Delsarte–Yudin and Cohn–Woo three-point bounds for 26 particles on the sphere S¹³ with the image-screened repulsion 1/r − 1/√(r² + 0.64)

N = 26 classical particles lie on the unit sphere in ℝ¹⁴, and r is the chord between two. The energy E sums 1/r − 1/√(r² + 0.64) over all 325 pairs, and E₀ is its minimum.

Bounds are rounded outwards (lower ones down, upper ones up). The percentages that pairs and triples leave or close come from the printed bounds.

Write 1/r − 1/√(r² + 0.64) as f(t), with t = x·y = 1 − r²/2. The zonal polynomials of S¹³ are P₁ = t, P₂ = (14t² − 1)/13, P₃ = (16t³ − 3t)/13, P₄ = (96t⁴ − 32t² + 1)/65, … By the addition theorem, each structure factor S_k = 1 + (1/13) Σ_pairs P_k(t) is a sum of squares. For h = Σ c_k P_k,
E = 338 c₀ − 13 h(1) + Σ_pairs (f − h) + 13 Σ_(k≥1) c_k S_k,
so E₀ ≥ 338 c₀ − 13 h(1) if h ≤ f and c₁, c₂, … ≥ 0.

Where should h touch f? The uniform moments are ⟨t^j⟩ = 0, 1/14, 0, … If S₁ to S_m vanished, a particle's 25 partners would have Σ t^j = 26⟨t^j⟩ − 1 = −1, 6/7, −1, … up to j = m. Rule m, the Gauss or Radau quadrature for these sums, puts w partners at each root t of a polynomial. As f's derivatives are nonnegative, its Hermite interpolant there is an h ≤ f. Each has c_k ≥ 0, and proves E₀ ≥ 13 Σ w f. The last column is the rule's own 1 + Σ w P_(m+1)(t), which no real configuration can make negative. All entries are calculated from the unrounded t and w.
m | polynomial | t (w) | f(t) | lower bound | S_(m+1)
1 | 25t + 1 | −1/25 (25) | 0.08704 | 28.286 | −0.88
2 | (t + 1)(168t + 1) | −1 (0.86), −0.006 (24.14) | 0.03576, 0.09094 | 28.9403 | 0.18
At m = 3, 77t² + 91t + 1 has a root outside (−1, 1). Rule 2 has S₄ = 2.2, S₅ = 0.13, S₆ = 1.7, S₇ = 0.15, S₈ = 1.9, and nothing negative up to k = 14, so by duality those degrees add nothing.

For an explicit h of degree 2, round the nodes to −1, 0, 0 (doubled where h is tangent). Calculated unrounded and shown to 6 decimals, f's divided differences are
order 0: 0.035762, 0.091649, 0.091649
order 1: 0.055888, 0.120426
order 2: 0.064538
h = 0.035762 + 0.055888(t + 1) + 0.064538(t + 1)t
= 0.091649 + 0.120426t + 0.064538t²
= 0.096259 + 0.120426 P₁ + 0.059928 P₂.
Here f − h = (t + 1)t² f⁽³⁾(ξ)/6 ≥ 0, h(1) = 0.276613 and E₀ ≥ 28.939.

Could real particles follow rule 2? Call its shells A, B. The polynomials ℓ_a = Σ ℓ_ak P_k that are 1 on shell a and 0 on the others are −0.006 − 1.006 P₁, 1.006 + 1.006 P₁. Sums of their products would be uniform averages, so a pair in shell c, at t, would carry 26 Σ ℓ_ak ℓ_bk P_k(t)/n_k − ℓ_a(1)δ_bc − ℓ_b(1)δ_ac triangles with the other sides a and b, where n_k = 1, 14 counts harmonics. The table uses the unrounded t and ℓ.
ab on c | Gram determinant | count
AA on A | −4 | 0.145
AB on A | −1.012 | −0.289
BB on A | −0.0001 | 24.433
AA on B | −1.012 | −0.01
AB on B | −0.0001 | 0.867
BB on B | 1 | 22.277
The count is negative for AB on A and AA on B. The count is positive, although a negative determinant forbids the triangle, for AA on A, BB on A and AB on B.

For three distinct particles x, y, z let u = x·y, v = x·z, p = y·z − uv and q = (1 − u²)(1 − v²). The zonal polynomials of the azimuths about x become Q₀ = 1, Q₁ = p, Q₂ = (13p² − q)/12, Q₃ = (5p³ − pq)/4, Q₄ = (85p⁴ − 30p²q + q²)/56, Q₅ = (323p⁵ − 170p³q + 15pq²)/168, … Averaged over triples, M_k[i, j] = 24⟨u^i v^j Q_k⟩ + ⟨u^(i+j) (1 − u²)^k⟩ is positive semidefinite, by the same addition theorem, and the Gram determinant requires q ≥ p². A semidefinite program adds this up to total degree D, and interval arithmetic verifies its bound.
D | moments | nearest shells t (w) with w > 0.06, uncertified | lower bound | seconds
4 | 10 | −1 (0.9), −0.09 (0.7), −0.003 (23.4) | 28.9482 | 0.1
6 | 22 | −0.98 (0.9), −0.04 (3), −6×10⁻⁵ (21.1) | 28.9595 | 0.3
8 | 40 | −1 (0.3), −0.98 (0.6), −0.42 (0.2), −0.003 (23.9) | 28.9724 | 0.5
10 | 66 | −1 (0.8), −0.23 (0.7), 0 (23.5) | 28.9742 | 1.7
12 | 101 | −1 (0.8), −0.23 (0.7), 0 (23.5) | no gain | 2.3
14 | 146 | −1 (0.8), −0.23 (0.7), 0 (23.5) | no gain | 6.8

The best of 1000 numerical descents has, numerically, 2 kinds of site (22 + 4). Its pairs lie at t = −1 (×11), −1/3 (×6), 0 (×308), where f = 0.03576, 0.06245, 0.09165. Its verified energy gives 28.9742 ≤ E₀ ≤ 28.9961. Random positions average 33.720, so the correlation energy (the amount that the upper bound saves) is 4.724. Pairs alone leave 1.2% of the correlation energy. Triples close 14.2% of that at D = 4, 34.4% at D = 6, 57.5% at D = 8, 60.8% at D = 10, 60.8% at D = 12 and 60.8% at D = 14, leaving 0.46%.

At D = 8 the gain over pairs (uncertified) falls to 13% without M₁ and 13% without M₂. It stays above 95% without any one of q ≥ p², M₀, M₃ and M₄. At D = 10, S₁ to S₄ are 0, 0.017, 0.19, 2.2 in the relaxed optimum (where 0 means under 10⁻⁴) and 0, 0.043, 0.17, 2.2 in the trial. On the trial, the certificate's slack comes from M₂ (99%) and smaller terms (1%). No pair's slack can exceed the gap, so interval bounds on it show that a ground state has every r ≥ 0.59.